A particle in a convex heptagon

The vertices are A(0, 0), B(5, 0), C(6, 1), D(6, 2), E(5, 6), F(3, 6) and G(0, 2). Bound the lowest eigenvalue λ of the continuum −∇² with hard walls.

Bounds are rounded outwards (lower ones down, upper ones up), and mean energies are rounded up. Gaps and errors come from the printed bounds.

Each side has a linear function d that vanishes on it, and a point's distance from it is d/|∇d|.

side | function | length | value at (7/2, 5/2) | length/distance
AB | d₁ = y | 5 | 5/2 | 2
BC | d₂ = y + 5 − x | √2 | 4 | 1/2
CD | d₃ = 6 − x | 1 | 5/2 | 2/5
DE | d₄ = 26 − 4x − y | √17 | 19/2 | 34/19
EF | d₅ = 6 − y | 2 | 7/2 | 4/7
FG | d₆ = 4x + 6 − 3y | 5 | 25/2 | 2
GA | d₇ = x | 2 | 7/2 | 4/7

The area is S = 27.5, the perimeter P = 20.537, and the last column adds up to Q = 7.8323. As 4d₁ + d₄ + d₆ = 32, the inradius is R ≤ 32/(4 + √17 + 5) ≤ 2.439. With j = 2.4048255… the first zero of J₀, the classical inequalities for convex regions give:

name | inequality | bound
Hersch | λ ≥ (π/2R)² | 0.4147
Makai | λ ≥ (πP/4S)² | 0.3440
Faber–Krahn | λ ≥ πj²/S | 0.6606
Pólya–Szegő | λ ≤ j²Q/2S | 0.8236
Pólya | λ ≤ (πP/2S)² | 1.377

Next, |∇ψ|² = (4/55)(∂xψ + 3∂yψ)² + (3/35)(2∂xψ + ∂yψ)² + (5/77)(3∂xψ − 2∂yψ)². The longest chords in these directions are 2×(1, 3) (between F and (1, 0)), (26/9)×(2, 1) (between A and (52/9, 26/9)) and (3/2)×(3, −2) (between C and (3/2, 4)). On a chord t×v, the squared derivative along v costs at least π²/t², so λ ≥ π²(1/55 + 243/23660 + 20/693) ≥ 0.5656.

Barta's bound is the infimum of −∇²φ/φ for a positive φ. With φ = d₁^0.9 d₂^0.1 d₃^0.1 d₄^0.9 d₅^0.5 d₆^0.7 d₇^0.4 that ratio is

0.09/d₁² + 0.18/d₂² + 0.09/d₃² + 1.53/d₄² + 0.25/d₅² + 5.25/d₆² + 0.24/d₇² − 0.18/(d₁d₂) + 1.62/(d₁d₄) + 0.9/(d₁d₅) + 3.78/(d₁d₆) − 0.02/(d₂d₃) − 0.54/(d₂d₄) + 0.1/(d₂d₅) + 0.98/(d₂d₆) + 0.08/(d₂d₇) − 0.72/(d₃d₄) + 0.56/(d₃d₆) + 0.08/(d₃d₇) − 0.9/(d₄d₅) + 16.38/(d₄d₆) + 2.88/(d₄d₇) − 2.1/(d₅d₆) − 2.24/(d₆d₇).

Exact Bernstein coefficients on 19 triangles show it to be at least 0.513. At (3.4, 2.6), where d = (2.6, 4.2, 2.6, 9.8, 3.4, 11.8, 3.4), it is 0.5143. This bound is below Faber–Krahn's.

Crouzeix–Raviart elements prove λ₂ ≥ 1.61, so Temple's bound is mean − variance/(1.61 − mean). The trial states are d₁d₂d₃d₄d₅d₆d₇ times a polynomial. The mean energy and variance below belong to the polynomial that is best for Temple, and Rayleigh's upper bound has its own.

degree | terms | mean | variance | Temple | Rayleigh | gap/Rayleigh | time
0 | 1 | 0.8646 | 0.2743 | 0.4966 | 0.8646 | 43% | 9 ms
1 | 3 | 0.8344 | 0.24331 | 0.5206 | 0.8112 | 36% | 10 ms
2 | 6 | 0.8227 | 0.20808 | 0.5584 | 0.7732 | 28% | 10 ms
4 | 15 | 0.8282 | 0.1806 | 0.5971 | 0.7556 | 21% | 20 ms
6 | 28 | 0.8134 | 0.1482 | 0.6273 | 0.7497 | 16% | 40 ms
8 | 45 | 0.80262 | 0.1255 | 0.6471 | 0.7475 | 13% | 60 ms

Lehmann–Goerisch with 711 quintic finite-element functions gives 0.7455818 ≤ λ ≤ 0.7455833. Measured from the latter, Temple's error at degree 8 is about 51 times Rayleigh's. At D, with 166.0°, ψ grows as r^1.08, but these polynomials as r².